# Finding the square that refutes an approximate density matrix: the π electrons of fulminic acid with its C–N–O angle at 80°

Fulminic acid (CHNO, SMILES C#[N+][O-]), with its C–N–O angle set to 80°. Bond lengths in Å: C–N 1.15. We keep 4 electrons in 3 delocalized RHF/6-31G* orbitals, named by their main parts, and freeze the other 18. Filled in the mean field: 1 = p(C) + p(N) + p(O), 2 = p(C) + p(N) − p(O). Empty: 3 = p(C) − p(N).

H = Σ h_pq E_pq + ½ Σ (pq|rs) (E_pq E_rs − δ_qr E_ps), where E_pq = a†_p↑ a_q↑ + a†_p↓ a_q↓. It is defined by these rounded integrals, in millihartree, with h_pq = h_qp and (pq|rs) = (qp|rs) = (rs|pq). Any others are zero.
h11 = −2107, h22 = −1703, h33 = −1403, h12 = 116, h13 = 33, h23 = 98
(11|11) = 544, (11|22) = 497, (11|33) = 466, (22|22) = 490, (22|33) = 442, (33|33) = 554
(12|12) = 148, (13|13) = 89, (23|23) = 89
(11|12) = −64, (11|13) = −23, (11|23) = −58, (22|12) = −52, (22|13) = 18, (22|23) = −16, (33|12) = 75, (33|13) = −61, (33|23) = −15
(12|13) = −35, (12|23) = 47, (13|23) = 63

Proved bounds are rounded outwards. Means, estimates and other approximate numbers below are rounded one at a time, so a list of them can miss its exact total in the last digit, and one that shows as zero may just be small.

Several common approximations to the lowest energy E of 4 electrons aren't the energy of any state, so they can fall below E. When one does, its one- and two-electron density matrices must give a negative mean to some operator that is really nonnegative. The aim is to find a simple one, a square |A|² = A†A, since the same squares are what a rigorous lower bound would need.

## A trial state

H is small enough to diagonalize numerically, so we use the ground state and its energy to choose a short trial state, allowing up to six configurations and 20 determinants in all. For an upper bound, mix these configurations, where |↑↓2⟩ means a†_1↑ a†_2↓ a†_3↑ a†_3↓ acting on the vacuum, and so on:
φ1 = |220⟩
φ2 = |202⟩
φ3 = |↑↓2⟩ − |↓↑2⟩
φ4 = |022⟩
The determinant |220⟩ has the energy −2·2107 − 2·1703 + 544 + 490 + 4·497 − 2·148 = −4894. By the Slater–Condon rules, the lower triangle of ⟨φi|H + 4894|φj⟩ is
φ1: 0
φ2: 89, 658
φ3: −126, 278, 2230
φ4: 89, 148, 302, 1316
Take ψ = 100 φ1 − 15 φ2 + 8 φ3 − 7 φ4. Then ⟨ψ|H + 4894|ψ⟩ = −307410 and ⟨ψ|ψ⟩ = 10402, so E ≤ −4894 − 307410/10402 ≤ −4923.5.

## Three approximations

For each excited configuration φk, let v be its matrix element with φ1, d its diagonal element in the matrix above, and s = ⟨φk|φk⟩. Second-order (Epstein–Nesbet) perturbation theory gives it the amplitude −v/d and lowers the energy by v²/d. Treating the excitations as independent solves each 2 × 2 problem with φ1 exactly, which lowers the energy by √((d/2s)² + v²/s) − d/2s. The coupled electron pair approximation CEPA(0) keeps the couplings between the excitations, and solves Σ_l K_kl t_l = −v_k, with K the excited configurations' block of the matrix above. Each excitation then lowers the energy by −v t. We confine all three methods to these configurations, which we picked from the single and double excitations of φ1 in the ground state.

| configuration | v | d | s | second order | independent | CEPA(0) t | −v t |
| --- | --- | --- | --- | --- | --- | --- | --- |
| φ2 | 89 | 658 | 1 | 12.04 | 11.83 | −0.1556 | 13.85 |
| φ3 | −126 | 2230 | 2 | 7.12 | 7.07 | 0.0853 | 10.75 |
| φ4 | 89 | 1316 | 1 | 6.02 | 5.99 | −0.0697 | 6.20 |

The energies are about −4919.2 from second-order perturbation theory, −4918.9 from independent excitations and −4924.8 from CEPA(0). Diagonalizing gives E ≈ −4924.0 (computed, not proved), so one of them is too low. Consider CEPA(0).

## Its density matrices

The linear equations make ⟨u|H − E₁|u⟩ stationary, for u = φ1 + Σ t φ and E₁ the energy of φ1, and its value is then Σ v t. So the method's energy is Σ w ⟨u|H|u⟩ for these unnormalized vectors u and weights w, with the amplitudes rounded:
u1 = φ1 − 0.156 φ2 + 0.085 φ3 − 0.07 φ4, with w = 1
u2 = φ1, with w = −0.043686
The last weight makes Σ w ⟨u|u⟩ = 1. With these rounded amplitudes, taking the means of all one- and two-electron operators by the same rule gives the energy −4924.8 and the occupations (1.976, 1.937, 0.087), after rounding. Only φ1 has a negative weight. So a square can be negative only if it is smaller on u1 than on φ1, for their lengths.

## The search

Let P_pp = a_p↓ a_p↑ and P_pq = a_q↓ a_p↑ + a_p↓ a_q↑ remove singlet pairs, let R_pq = (√2 a_q↑ a_p↑, a_q↓ a_p↑ + a_q↑ a_p↓, √2 a_q↓ a_p↓) remove a triplet pair, and let S_pq = ½ a_p† σ a_q, with σ the Pauli matrices. Write P12 for P_pq with p = 1 and q = 2, and so on, and sum a vector's square over its components. Squares of the P and R make up the D condition, those of their adjoints the Q condition, and those of the E and S the G condition. In each of the six types P, R, P†, R†, E and S, start from an operator A that annihilates φ1, and an operator B that takes φ1, or another configuration, to the same place as A takes an excited configuration. The mean of |A + cB|² is least at c = −⟨A†B⟩/⟨B†B⟩, where it is ⟨A†A⟩ − ⟨A†B⟩²/⟨B†B⟩. To find such pairs, compute these means for every A that annihilates φ1 and every B of its type that doesn't, apart from the E_pp and S_pp.

Of the 14 pairs with |⟨A†B⟩| > 0.02 and ⟨B†B⟩ > 0.1, the table has the eight with the largest ⟨A†B⟩²/⟨B†B⟩, taking at most two of each type.

| A | B | ⟨A†A⟩ | ⟨A†B⟩ | ⟨B†B⟩ | least mean |
| --- | --- | --- | --- | --- | --- |
| P33 | P12 | 0.0437 | −0.1700 | 1.9415 | 0.0288 |
| P33 | P22 | 0.0437 | −0.1560 | 0.9612 | 0.0184 |
| P12† | P33† | 0.0289 | −0.1700 | 0.9563 | −0.0013 |
| P22† | P33† | 0.0243 | −0.1560 | 0.9563 | −0.0011 |
| E13 | E32 | 0.02425 | −0.17000 | 1.91263 | 0.0091 |
| E23 | E32 | 0.0631 | −0.3120 | 1.9126 | 0.0122 |
| S13 | S32 | 0.0182 | 0.1275 | 1.4345 | 0.0069 |
| S23 | S32 | 0.04734 | 0.23400 | 1.43447 | 0.0092 |

An operator can take part in several excitations, and then it needs a partner for each. So in each type, take up to ten operators from the leading pairs, and try every set of two to four of them that has an A and a B and is connected by means above 0.02 in size. The best set is the one whose matrix of means ⟨X†Y⟩ has the lowest eigenvalue, after a penalty for each extra operator. Of the 32 sets tried, here is the best in each type, unless it has only two operators, with the lower triangle of its matrix of means.

For removing a singlet pair:
P33: 0.0437
P11: −0.0700, 0.9806
P22: −0.1560, 0.0109, 0.9612
P12: −0.1700, −0.0265, −0.0119, 1.9415
Before rounding, its lowest eigenvalue is about −0.0019.

For adding a singlet pair:
P22†: 0.0243
P12†: 0.0265, 0.0289
P33†: −0.1560, −0.1700, 0.9563
Before rounding, its lowest eigenvalue is about −0.0023.

For moving an electron:
E13: 0.0243
E23: 0.0384, 0.0631
E31: −0.1400, −0.1700, 1.9126
E32: −0.1700, −0.3120, 0.0000, 1.9126
Before rounding, its lowest eigenvalue is about −0.0038.

For moving an electron with a spin matrix:
S13: 0.0182
S23: 0.0288, 0.0473
S31: 0.1050, 0.1275, 1.4345
S32: 0.1275, 0.2340, 0.0000, 1.4345
Before rounding, its lowest eigenvalue is about −0.0028.

## A negative square

Among the best sets of each type, the most negative eigenvalue is about −0.0038, and comes from moving an electron. Rounding its eigenvector gives the square
|0.61 E13 + E23 + 0.13 E31 + 0.22 E32|²
Its matrix elements ⟨u|·|u⟩ in u1 and u2 are about 0.00031 and 0.13060. With their weights these add up to about −0.00540, and exact arithmetic confirms that the sum is negative. In ψ, which is a real state, the same square has the mean 0.00097.

## Result

So it is proved that no state, pure or mixed, has these density matrices: they break the G condition. The lowest eigenvalues of the whole D, Q and G matrices, in these operators, are about −0.0019, −0.0025 and −0.0038. Imposing all three conditions and minimizing gives a lower bound of about −4924.0 (computed, not proved), which rules out the approximate energy too, by 0.8.

# The same method for the π electrons of fulminic acid with its C–N–O angle at 100°

Fulminic acid (CHNO, SMILES C#[N+][O-]), with its C–N–O angle set to 100°. Bond lengths in Å: C–N 1.15; N–O 1.18. We keep 4 electrons in 3 delocalized RHF/6-31G* orbitals, named by their main parts, and freeze the other 18. Filled in the mean field: 1 = p(C) + p(N) + p(O), 2 = p(C) − p(O). Empty: 3 = p(C) − p(N) + p(O).

H = Σ h_pq E_pq + ½ Σ (pq|rs) (E_pq E_rs − δ_qr E_ps), where E_pq = a†_p↑ a_q↑ + a†_p↓ a_q↓. It is defined by these rounded integrals, in millihartree, with h_pq = h_qp and (pq|rs) = (qp|rs) = (rs|pq). Any others are zero.
h11 = −1959, h22 = −1636, h33 = −1392, h12 = 80, h13 = 53, h23 = 95
(11|11) = 508, (11|22) = 458, (11|33) = 497, (22|22) = 480, (22|33) = 430, (33|33) = 555
(12|12) = 139, (13|13) = 114, (23|23) = 93
(11|12) = −36, (11|13) = −42, (11|23) = −51, (22|12) = −45, (22|13) = 42, (22|23) = −24, (33|12) = 30, (33|13) = −89, (33|23) = −17
(12|13) = −31, (12|23) = 94, (13|23) = 24

Several common approximations to the lowest energy E of 4 electrons aren't the energy of any state, so they can fall below E.

## A trial state

H is small enough to diagonalize numerically, so we use the ground state and its energy to choose a short trial state, allowing up to six configurations and 20 determinants in all. For an upper bound, mix these configurations, where |↑↓2⟩ means a†_1↑ a†_2↓ a†_3↑ a†_3↓ acting on the vacuum, and so on:
φ1 = |220⟩
φ2 = |022⟩
φ3 = |202⟩
φ4 = |↑↓2⟩ − |↓↑2⟩
φ5 = |↑2↓⟩ − |↓2↑⟩
The determinant |220⟩ has the energy −2·1959 − 2·1636 + 508 + 480 + 4·458 − 2·139 = −4648. By the Slater–Condon rules, the lower triangle of ⟨φi|H + 4648|φj⟩ is
φ1: 0
φ2: 114, 1161
φ3: 93, 139, 769
φ4: −48, 142, 160, 2136
φ5: 2, −92, −188, −130, 1320
Take ψ = 100 φ1 − 9 φ2 − 11 φ3 + 3 φ4 − 2 φ5. Then ⟨ψ|H + 4648|ψ⟩ = −228536 and ⟨ψ|ψ⟩ = 10228, so E ≤ −4648 − 228536/10228 ≤ −4670.3.

## Three approximations

| configuration | v | d | s | second order | independent | CEPA(0) t | −v t |
| --- | --- | --- | --- | --- | --- | --- | --- |
| φ2 | 114 | 1161 | 1 | 11.19 | 11.09 | −0.0902 | 10.28 |
| φ3 | 93 | 769 | 1 | 11.25 | 11.09 | −0.1172 | 10.90 |
| φ4 | −48 | 2136 | 2 | 1.08 | 1.08 | 0.036 | 1.73 |
| φ5 | 2 | 1320 | 2 | 0.00 | 0.00 | −0.021 | 0.04 |

The energies are about −4671.5 from second-order perturbation theory, −4671.3 from independent excitations and −4671.0 from CEPA(0). Diagonalizing gives E ≈ −4670.5 (computed, not proved), so all three are too low. Consider CEPA(0).

## Its density matrices

The linear equations make ⟨u|H − E₁|u⟩ stationary, for u = φ1 + Σ t φ and E₁ the energy of φ1, and its value is then Σ v t. So the method's energy is Σ w ⟨u|H|u⟩ for these unnormalized vectors u and weights w, with the amplitudes rounded:
u1 = φ1 − 0.09 φ2 − 0.117 φ3 + 0.036 φ4 − 0.021 φ5, with w = 1
u2 = φ1, with w = −0.025263
With these rounded amplitudes, taking the means of all one- and two-electron operators by the same rule gives the energy −4671.0 and the occupations (1.980, 1.970, 0.050), after rounding. Only φ1 has a negative weight. So a square can be negative only if it is smaller on u1 than on φ1, for their lengths.

## The search

Of the 20 pairs with |⟨A†B⟩| > 0.02 and ⟨B†B⟩ > 0.1, the table has the eight with the largest ⟨A†B⟩²/⟨B†B⟩, taking at most two of each type.

| A | B | ⟨A†A⟩ | ⟨A†B⟩ | ⟨B†B⟩ | least mean |
| --- | --- | --- | --- | --- | --- |
| P33 | P11 | 0.0244 | −0.0900 | 0.9884 | 0.0162 |
| P33 | P22 | 0.0244 | −0.1170 | 0.9837 | 0.0105 |
| P11† | P33† | 0.0081 | −0.0900 | 0.9747 | −0.0002 |
| P22† | P33† | 0.01369 | −0.11700 | 0.97474 | −0.0004 |
| E13 | E31 | 0.0206 | −0.1800 | 1.9512 | 0.0040 |
| E23 | E32 | 0.0300 | −0.2340 | 1.9504 | 0.0019 |
| S13 | S31 | 0.0141 | 0.1350 | 1.4621 | 0.0016 |
| S23 | S32 | 0.0225 | 0.1755 | 1.4628 | 0.0014 |

Of the 60 sets tried, here is the best in each type, unless it has only two operators, with the lower triangle of its matrix of means.

For removing a singlet pair:
P33: 0.0244
P11: −0.0900, 0.9884
P22: −0.1170, 0.0105, 0.9837
P12: −0.0720, −0.0084, −0.0065, 1.9555
Before rounding, its lowest eigenvalue is about −0.0003.

For adding a singlet pair:
P11†: 0.0081
P22†: 0.0105, 0.0137
P12†: 0.0065, 0.0084, 0.0052
P33†: −0.0900, −0.1170, −0.0720, 0.9747
Before rounding, its lowest eigenvalue is about −0.0007.

For moving an electron:
E23: 0.0300
E31: −0.0720, 1.9512
E32: −0.2340, 0.0000, 1.9504
Before rounding, its lowest eigenvalue is about −0.0007.

For moving an electron with a spin matrix:
S13: 0.0141
S23: 0.0112, 0.0225
S31: 0.1350, 0.0540, 1.4621
S32: 0.0540, 0.1755, 0.0000, 1.4628
Before rounding, its lowest eigenvalue is about −0.0008.

## A negative square

Among the best sets of each type, the most negative eigenvalue is about −0.0008, and comes from moving an electron with a spin matrix. Rounding its eigenvector gives the square
|0.7 S13 + S23 − 0.1 S31 − 0.15 S32|²
Its matrix elements ⟨u|·|u⟩ in u1 and u2 are about 0.00011 and 0.04875. With their weights these add up to about −0.00112, and exact arithmetic confirms that the sum is negative. In ψ, which is a real state, the same square has the mean 0.00061.

## Result

So it is proved that no state, pure or mixed, has these density matrices: they break the G condition. The lowest eigenvalues of the whole D, Q and G matrices, in these operators, are about −0.0003, −0.0007 and −0.0010. Imposing all three conditions and minimizing gives a lower bound of about −4670.5 (computed, not proved), which rules out the approximate energy too, by 0.5.

# The same method for 4 electrons in 3 orbitals of fulminic acid with its C–N–O angle at 180°

Fulminic acid (CHNO, SMILES C#[N+][O-]), with its C–N–O angle set to 180°. Bond lengths in Å: C–N 1.15; N–O 1.18. We keep 4 electrons in 3 delocalized RHF/6-31G* orbitals, named by their main parts, and freeze the other 18. Filled in the mean field: 1 = p(C) + p(N) + p(O), 2 = p(C) + p(N) − p(O). Empty: 3 = p(C) − p(N) + p(O).

H = Σ h_pq E_pq + ½ Σ (pq|rs) (E_pq E_rs − δ_qr E_ps), where E_pq = a†_p↑ a_q↑ + a†_p↓ a_q↓. It is defined by these rounded integrals, in millihartree, with h_pq = h_qp and (pq|rs) = (qp|rs) = (rs|pq). Any others are zero.
h11 = −1967, h22 = −1622, h33 = −1323, h12 = 78, h13 = 134, h23 = 166
(11|11) = 521, (11|22) = 453, (11|33) = 475, (22|22) = 462, (22|33) = 429, (33|33) = 523
(12|12) = 146, (13|13) = 105, (23|23) = 117
(11|12) = −27, (11|13) = −71, (11|23) = −82, (22|12) = −51, (22|13) = 16, (22|23) = −47, (33|12) = 61, (33|13) = −60, (33|23) = 7
(12|13) = −45, (12|23) = 94, (13|23) = 34

Several common approximations to the lowest energy E of 4 electrons aren't the energy of any state, so they can fall below E.

## A trial state

H is small enough to diagonalize numerically, so we use the ground state and its energy to choose a short trial state, allowing up to six configurations and 20 determinants in all. For an upper bound, mix these configurations, where |↑↓2⟩ means a†_1↑ a†_2↓ a†_3↑ a†_3↓ acting on the vacuum, and so on:
φ1 = |220⟩
φ2 = |202⟩
φ3 = |022⟩
φ4 = |↑↓2⟩ − |↓↑2⟩
The determinant |220⟩ has the energy −2·1967 − 2·1622 + 521 + 462 + 4·453 − 2·146 = −4675. By the Slater–Condon rules, the lower triangle of ⟨φi|H + 4675|φj⟩ is
φ1: 0
φ2: 117, 829
φ3: 105, 146, 1252
φ4: −68, 278, 230, 2296
Take ψ = 100 φ1 − 14 φ2 − 8 φ3 + 5 φ4. Then ⟨ψ|H + 4675|ψ⟩ = −288204 and ⟨ψ|ψ⟩ = 10310, so E ≤ −4675 − 288204/10310 ≤ −4702.9.

## Three approximations

| configuration | v | d | s | second order | independent | CEPA(0) t | −v t |
| --- | --- | --- | --- | --- | --- | --- | --- |
| φ2 | 117 | 829 | 1 | 16.51 | 16.20 | −0.14603 | 17.09 |
| φ3 | 105 | 1252 | 1 | 8.81 | 8.74 | −0.07694 | 8.08 |
| φ4 | −68 | 2296 | 2 | 2.01 | 2.01 | 0.055 | 3.74 |

The energies are about −4702.3 from second-order perturbation theory, −4702.0 from independent excitations and −4703.9 from CEPA(0). Diagonalizing gives E ≈ −4703.1 (computed, not proved), so one of them is too low. Consider CEPA(0).

## Its density matrices

The linear equations make ⟨u|H − E₁|u⟩ stationary, for u = φ1 + Σ t φ and E₁ the energy of φ1, and its value is then Σ v t. So the method's energy is Σ w ⟨u|H|u⟩ for these unnormalized vectors u and weights w, with the amplitudes rounded:
u1 = φ1 − 0.146 φ2 − 0.077 φ3 + 0.055 φ4, with w = 1
u2 = φ1, with w = −0.033295
With these rounded amplitudes, taking the means of all one- and two-electron operators by the same rule gives the energy −4703.9 and the occupations (1.982, 1.951, 0.067), after rounding. Only φ1 has a negative weight. So a square can be negative only if it is smaller on u1 than on φ1, for their lengths.

## The search

Of the 14 pairs with |⟨A†B⟩| > 0.02 and ⟨B†B⟩ > 0.1, the table has the eight with the largest ⟨A†B⟩²/⟨B†B⟩, taking at most two of each type.

| A | B | ⟨A†A⟩ | ⟨A†B⟩ | ⟨B†B⟩ | least mean |
| --- | --- | --- | --- | --- | --- |
| P33 | P12 | 0.0333 | −0.1100 | 1.9455 | 0.0271 |
| P33 | P22 | 0.0333 | −0.1460 | 0.9726 | 0.0114 |
| P12† | P33† | 0.0121 | −0.1100 | 0.9667 | −0.0004 |
| P22† | P33† | 0.02132 | −0.14600 | 0.96671 | −0.0007 |
| E13 | E31 | 0.0179 | −0.1540 | 1.9334 | 0.0056 |
| E23 | E32 | 0.0487 | −0.2920 | 1.9334 | 0.0046 |
| S13 | S31 | 0.0134 | 0.1155 | 1.4501 | 0.0042 |
| S23 | S32 | 0.0365 | 0.2190 | 1.4501 | 0.0034 |

Of the 32 sets tried, here is the best in each type, unless it has only two operators, with the lower triangle of its matrix of means.

For removing a singlet pair:
P33: 0.0333
P11: −0.0770, 0.9880
P22: −0.1460, 0.0112, 0.9726
P12: −0.1100, −0.0161, −0.0085, 1.9455
Before rounding, its lowest eigenvalue is about −0.0008.

For adding a singlet pair:
P22†: 0.0213
P12†: 0.0161, 0.0121
P33†: −0.1460, −0.1100, 0.9667
Before rounding, its lowest eigenvalue is about −0.0011.

For moving an electron:
E13: 0.0179
E23: 0.0245, 0.0487
E31: −0.1540, −0.1100, 1.9334
E32: −0.1100, −0.2920, 0.0000, 1.9334
Before rounding, its lowest eigenvalue is about −0.0021.

For moving an electron with a spin matrix:
S13: 0.0134
S23: 0.0184, 0.0365
S31: 0.1155, 0.0825, 1.4501
S32: 0.0825, 0.2190, 0.0000, 1.4501
Before rounding, its lowest eigenvalue is about −0.0016.

## A negative square

Among the best sets of each type, the most negative eigenvalue is about −0.0021, and comes from moving an electron. Rounding its eigenvector gives the square
|0.55 E13 + E23 + 0.1 E31 + 0.18 E32|²
Its matrix elements ⟨u|·|u⟩ in u1 and u2 are about 0.00004 and 0.08480. With their weights these add up to about −0.00278, and exact arithmetic confirms that the sum is negative. In ψ, which is a real state, the same square has the mean 0.00037.

## Result

So it is proved that no state, pure or mixed, has these density matrices: they break the G condition. The lowest eigenvalues of the whole D, Q and G matrices, in these operators, are about −0.0008, −0.0013 and −0.0021. Imposing all three conditions and minimizing gives a lower bound of about −4703.1 (computed, not proved), which rules out the approximate energy too, by 0.8.

# The same method for 6 electrons in 5 orbitals of dioxirane with its C–H4 and C–H5 bonds stretched to 1.80 Å

Dioxirane (CH₂O₂, SMILES C1OO1, with its heavy atoms numbered from the left), with its C–H4 and C–H5 bonds stretched from 1.09 to 1.80 Å. We keep 6 electrons in 5 localized RHF/cc-pVDZ orbitals, and freeze the other 18. Filled in the mean field: 1 = σ(H4–C–H5), 2 = σ′(H4–C–H5), 3 = p(O3). Empty: 4 = σ*(C–H4), 5 = σ*(C–H5). Only the repulsion integrals that round to at least 20 millihartree in size are kept, and the mean field of the others is included in h.

H = Σ h_pq E_pq + ½ Σ (pq|rs) (E_pq E_rs − δ_qr E_ps), where E_pq = a†_p↑ a_q↑ + a†_p↓ a_q↓. It is defined by these rounded integrals, in units of 5 millihartree, with h_pq = h_qp and (pq|rs) = (qp|rs) = (rs|pq). Any others are zero.
h11 = −482, h22 = −399, h33 = −481, h44 = −375, h55 = −375, h14 = −38, h15 = −38, h23 = 15, h24 = −42, h25 = 42, h34 = 2, h35 = −2, h45 = 7
(11|11) = 102, (11|22) = 79, (11|33) = 54, (11|44) = 86, (11|55) = 86, (22|22) = 76, (22|33) = 49, (22|44) = 77, (22|55) = 77, (33|33) = 156, (33|44) = 56, (33|55) = 56, (44|44) = 103, (44|55) = 64, (55|55) = 103
(12|12) = 20, (14|14) = 15, (15|15) = 15, (24|24) = 21, (25|25) = 21, (45|45) = 6
(11|14) = 16, (11|15) = 16, (11|24) = 11, (11|25) = −11, (11|34) = −4, (11|35) = 4, (22|34) = −4, (22|35) = 4, (33|14) = 6, (33|15) = 6, (33|24) = 10, (33|25) = −10, (33|34) = 13, (33|35) = −13, (33|45) = −9, (44|12) = 18, (44|14) = 7, (44|15) = 7, (44|24) = −5, (44|25) = −17, (44|34) = −6, (55|12) = −18, (55|14) = 7, (55|15) = 7, (55|24) = 17, (55|25) = 5, (55|35) = 6
(12|24) = −10, (12|25) = −10, (14|15) = 5, (14|24) = 13, (14|25) = −4, (14|45) = −4, (15|24) = 4, (15|25) = −13, (15|45) = −4, (24|45) = −7, (25|45) = 7

Several common approximations to the lowest energy E of 6 electrons aren't the energy of any state, so they can fall below E.

## A trial state

H is small enough to diagonalize numerically, so we use the ground state and its energy to choose a short trial state, allowing up to six configurations and 20 determinants in all. For an upper bound, mix these configurations, where |↑↓202⟩ means a†_1↑ a†_2↓ a†_3↑ a†_3↓ a†_5↑ a†_5↓ acting on the vacuum, and so on:
φ1 = |22200⟩
φ2 = |20220⟩ + |20202⟩
φ3 = |↑↓220⟩ − |↓↑220⟩ − |↑↓202⟩ + |↓↑202⟩
φ4 = |02220⟩ + |02202⟩
φ5 = |202↑↓⟩ − |202↓↑⟩
φ6 = 2|↑↑2↓↓⟩ − |↑↓2↑↓⟩ − |↑↓2↓↑⟩ − |↓↑2↑↓⟩ − |↓↑2↓↑⟩ + 2|↓↓2↑↑⟩
The determinant |22200⟩ has the energy −2·482 − 2·399 − 2·481 + 102 + 76 + 156 + 4·79 + 4·54 + 4·49 − 2·20 = −1702. By the Slater–Condon rules, the lower triangle of ⟨φi|H + 1702|φj⟩ is
φ1: 0
φ2: 42, 294
φ3: −52, 92, 724
φ4: 30, 40, 92, 438
φ5: 0, −64, 16, 0, 216
φ6: 48, 48, −60, 48, −156, 2088
Take ψ = 100 φ1 − 16 φ2 + 9 φ3 − 7 φ4 − 6 φ5 − 2 φ6. Then ⟨ψ|H + 1702|ψ⟩ = −158014 and ⟨ψ|ψ⟩ = 11054, so E ≤ −1702 − 158014/11054 ≤ −1716.29.

## Three approximations

| configuration | v | d | s | second order | independent | CEPA(0) t | −v t |
| --- | --- | --- | --- | --- | --- | --- | --- |
| φ2 | 42 | 294 | 2 | 6.000 | 5.773 | −0.1786 | 7.501 |
| φ3 | −52 | 724 | 4 | 3.735 | 3.661 | 0.10365 | 5.390 |
| φ4 | 30 | 438 | 2 | 2.055 | 2.036 | −0.07178 | 2.153 |
| φ5 | 0 | 216 | 2 | 0.000 | 0.000 | −0.075 | 0.000 |
| φ6 | 48 | 2088 | 12 | 1.103 | 1.097 | −0.01985 | 0.953 |

The energies are about −1714.89 from second-order perturbation theory, −1714.57 from independent excitations and −1718.00 from CEPA(0). Diagonalizing gives E ≈ −1717.60 (computed, not proved), so one of them is too low. Consider CEPA(0).

## Its density matrices

The linear equations make ⟨u|H − E₁|u⟩ stationary, for u = φ1 + Σ t φ and E₁ the energy of φ1, and its value is then Σ v t. So the method's energy is Σ w ⟨u|H|u⟩ for these unnormalized vectors u and weights w, with the amplitudes rounded:
u1 = φ1 − 0.179 φ2 + 0.104 φ3 − 0.072 φ4 − 0.075 φ5 − 0.02 φ6, with w = 1
u2 = φ1, with w = −0.133764
With these rounded amplitudes, taking the means of all one- and two-electron operators by the same rule gives the energy −1718.00 and the occupations (1.931, 1.801, 2.000, 0.134, 0.134), after rounding. Only φ1 has a negative weight. So a square can be negative only if it is smaller on u1 than on φ1, for their lengths.

## The search

Of the 44 pairs with |⟨A†B⟩| > 0.02 and ⟨B†B⟩ > 0.1, the table has the eight with the largest ⟨A†B⟩²/⟨B†B⟩, taking at most two of each type.

| A | B | ⟨A†A⟩ | ⟨A†B⟩ | ⟨B†B⟩ | least mean |
| --- | --- | --- | --- | --- | --- |
| P44 | P22 | 0.0589 | −0.1790 | 0.8766 | 0.0223 |
| P55 | P22 | 0.0589 | −0.1790 | 0.8766 | 0.0223 |
| P12† | P44† | 0.08653 | −0.20800 | 0.92509 | 0.0398 |
| P12† | P55† | 0.08653 | 0.20800 | 0.92509 | 0.0398 |
| E24 | E42 | 0.10416 | −0.35800 | 1.77167 | 0.0318 |
| E25 | E52 | 0.10416 | −0.35800 | 1.77167 | 0.0318 |
| S24 | S42 | 0.07332 | 0.26850 | 1.32395 | 0.0189 |
| S25 | S52 | 0.07332 | 0.26850 | 1.32395 | 0.0189 |

Of the 324 sets tried, here is the best in each type, unless it has only two operators, with the lower triangle of its matrix of means.

For removing a singlet pair:
P44: 0.0589
P55: 0.0156, 0.0589
P11: −0.0720, −0.0720, 0.9416
P22: −0.1790, −0.1790, 0.0258, 0.8766
Before rounding, its lowest eigenvalue is about −0.0074.

For adding a singlet pair:
P12†: 0.0865
P44†: −0.2080, 0.9251
P55†: 0.2080, 0.0156, 0.9251
Before rounding, its lowest eigenvalue is about −0.0078.

For moving an electron:
E24: 0.1042
E25: 0.0287, 0.1042
E42: −0.3580, −0.1500, 1.7717
E52: −0.1500, −0.3580, −0.0250, 1.7717
Before rounding, its lowest eigenvalue is about −0.0137.

For moving an electron with a spin matrix:
S24: 0.0733
S41: 0.1560, 1.3727
S42: 0.2685, 0.0414, 1.3240
S52: 0.1125, 0.0192, 0.0062, 1.3240
Before rounding, its lowest eigenvalue is about −0.0057.

## A negative square

Among the best sets of each type, the most negative eigenvalue is about −0.0137, and comes from moving an electron. Rounding its eigenvector gives the square
|E24 + E25 + 0.29 E42 + 0.29 E52|²
Its matrix elements ⟨u|·|u⟩ in u1 and u2 are about 0.01532 and 0.33640. With their weights these add up to about −0.02968, and exact arithmetic confirms that the sum is negative. In ψ, which is a real state, the same square has the mean 0.02275.

## Result

So it is proved that no state, pure or mixed, has these density matrices: they break the G condition. The lowest eigenvalues of the whole D, Q and G matrices, in these operators, are about −0.0100, −0.0078 and −0.0172. Imposing all three conditions and minimizing gives a lower bound of about −1718.03 (computed, not proved), which is 0.03 below the approximate energy. So these squares rule out the method's density matrices, but this bound doesn't rule out its energy.

# The same method for 6 electrons in 5 orbitals of dioxirane with its C–H4 and C–H5 bonds stretched to 2.15 Å

Dioxirane (CH₂O₂, SMILES C1OO1, with its heavy atoms numbered from the left), with its C–H4 and C–H5 bonds stretched from 1.09 to 2.15 Å. We keep 6 electrons in 5 localized RHF/cc-pVDZ orbitals, and freeze the other 18. Filled in the mean field: 1 = sp(C), 2 = σ(H4–C–H5), 3 = p(O3). Empty: 4 = p(C), 5 = σ*(H4–C–H5).

H = Σ h_pq E_pq + ½ Σ (pq|rs) (E_pq E_rs − δ_qr E_ps), where E_pq = a†_p↑ a_q↑ + a†_p↓ a_q↓. It is defined by these rounded integrals, in units of 5 millihartree, with h_pq = h_qp and (pq|rs) = (qp|rs) = (rs|pq). Any others are zero.
h11 = −462, h22 = −346, h33 = −471, h44 = −385, h55 = −328, h15 = 54, h23 = 21, h24 = 56, h34 = 1
(11|11) = 105, (11|22) = 67, (11|33) = 55, (11|44) = 91, (11|55) = 70, (22|22) = 67, (22|33) = 43, (22|44) = 66, (22|55) = 70, (33|33) = 154, (33|44) = 68, (33|55) = 42, (44|44) = 97, (44|55) = 67, (55|55) = 77
(12|12) = 14, (14|14) = 12, (15|15) = 17, (23|23) = 1, (24|24) = 16, (25|25) = 28, (34|34) = 7, (35|35) = 1, (45|45) = 15
(11|15) = −24, (11|23) = −3, (11|24) = −18, (11|34) = 7, (22|15) = 1, (22|24) = 2, (22|34) = 5, (33|15) = −9, (33|23) = −2, (33|24) = −13, (33|34) = −20, (44|15) = −17, (44|23) = −4, (44|24) = −19, (44|34) = 6, (55|15) = 1, (55|23) = 1, (55|24) = 5, (55|34) = 5
(12|13) = −1, (12|14) = −5, (12|25) = 14, (12|35) = 2, (12|45) = 13, (13|14) = 2, (13|25) = 1, (14|25) = 5, (14|45) = −3, (15|23) = 2, (15|24) = 14, (15|34) = −2, (23|24) = 3, (23|34) = −1, (24|34) = −2, (25|35) = 3, (25|45) = 17, (35|45) = 2

Several common approximations to the lowest energy E of 6 electrons aren't the energy of any state, so they can fall below E.

## A trial state

H is small enough to diagonalize numerically, so we use the ground state and its energy to choose a short trial state, allowing up to six configurations and 20 determinants in all. For an upper bound, mix these configurations, where |2↑↓02⟩ means a†_1↑ a†_1↓ a†_2↑ a†_3↓ a†_5↑ a†_5↓ acting on the vacuum, and so on:
φ1 = |22200⟩
φ2 = |20202⟩
φ3 = |↑↑2↓↓⟩ − 2|↑↓2↑↓⟩ + |↑↓2↓↑⟩ + |↓↑2↑↓⟩ − 2|↓↑2↓↑⟩ + |↓↓2↑↑⟩
φ4 = |02220⟩
φ5 = |2↑↓02⟩ − |2↓↑02⟩
φ6 = |02202⟩
The determinant |22200⟩ has the energy −2·462 − 2·346 − 2·471 + 105 + 67 + 154 + 4·67 + 4·55 + 4·43 − 2·14 − 2·1 = −1602. By the Slater–Condon rules, the lower triangle of ⟨φi|H + 1602|φj⟩ is
φ1: 0
φ2: 28, 48
φ3: 84, −78, 1464
φ4: 12, 0, −78, 176
φ5: −6, 26, 0, 0, 204
φ6: 17, 14, 6, 15, 2, 170
Take ψ = 200 φ1 − 100 φ2 − 15 φ3 − 17 φ4 + 15 φ5 − 9 φ6. Then ⟨ψ|H + 1602|ψ⟩ = −1203776 and ⟨ψ|ψ⟩ = 53520, so E ≤ −1602 − 1203776/53520 ≤ −1624.49.

## Three approximations

| configuration | v | d | s | second order | independent | CEPA(0) t | −v t |
| --- | --- | --- | --- | --- | --- | --- | --- |
| φ2 | 28 | 48 | 1 | 16.3333 | 12.8782 | −0.82495 | 23.0986 |
| φ3 | 84 | 1464 | 12 | 4.8197 | 4.6430 | −0.107325 | 9.0153 |
| φ4 | 12 | 176 | 1 | 0.8182 | 0.8144 | −0.11406 | 1.3687 |
| φ5 | −6 | 204 | 2 | 0.1765 | 0.1762 | 0.13475 | 0.8085 |
| φ6 | 17 | 170 | 1 | 1.7000 | 1.6833 | −0.019796 | 0.3365 |

The energies are about −1625.85 from second-order perturbation theory, −1622.20 from independent excitations and −1636.63 from CEPA(0). Diagonalizing gives E ≈ −1626.07 (computed, not proved), so one of them is too low. Consider CEPA(0).

## Its density matrices

The linear equations make ⟨u|H − E₁|u⟩ stationary, for u = φ1 + Σ t φ and E₁ the energy of φ1, and its value is then Σ v t. So the method's energy is Σ w ⟨u|H|u⟩ for these unnormalized vectors u and weights w, with the amplitudes rounded:
u1 = φ1 − 0.825 φ2 − 0.107 φ3 − 0.114 φ4 + 0.135 φ5 − 0.02 φ6, with w = 1
u2 = φ1, with w = −0.867859
With these rounded amplitudes, taking the means of all one- and two-electron operators by the same rule gives the energy −1636.63 and the occupations (1.836, 0.465, 1.964, 0.163, 1.572), after rounding. Only φ1 has a negative weight. So a square can be negative only if it is smaller on u1 than on φ1, for their lengths.

## The search

Of the 26 pairs with |⟨A†B⟩| > 0.02 and ⟨B†B⟩ > 0.1, the table has the eight with the largest ⟨A†B⟩²/⟨B†B⟩, taking at most two of each type.

| A | B | ⟨A†A⟩ | ⟨A†B⟩ | ⟨B†B⟩ | least mean |
| --- | --- | --- | --- | --- | --- |
| P45 | P12 | 0.2061 | −0.6420 | 0.5068 | −0.6072 |
| P55 | P22 | 0.717475 | −0.825000 | 0.145537 | −3.9592 |
| P12† | P45† | 0.20608 | −0.64200 | 0.47036 | −0.6702 |
| P22† | P55† | 0.680625 | −0.825000 | 0.145137 | −4.0089 |
| R12† | R45† | 0.0687 | 0.6420 | 0.8615 | −0.4097 |
| E24 | E51 | 0.20608 | −0.64200 | 0.47036 | −0.6702 |
| E25 | E52 | 1.397700 | −1.650000 | 0.290274 | −7.9814 |
| S25 | S52 | 1.1170 | 1.2375 | 0.2864 | −4.2301 |

Of the 66 sets tried, the best in each type has only two operators.

## A negative square

Among the best sets of each type, the most negative eigenvalue is about −0.8964, and comes from moving an electron. Rounding its eigenvector gives the square
|0.72 E25 + E52|²
Its matrix elements ⟨u|·|u⟩ in u1 and u2 are about 0.37456 and 2.00000. With their weights these add up to about −1.36116, and exact arithmetic confirms that the sum is negative. In ψ, which is a real state, the same square has the mean 0.62742.

## Result

So it is proved that no state, pure or mixed, has these density matrices: they break the G condition. The lowest eigenvalues of the whole D, Q and G matrices, in these operators, are about −0.4687, −0.4706 and −0.9231. Imposing all three conditions and minimizing gives a lower bound of about −1626.89 (computed, not proved), which rules out the approximate energy too, by 9.74.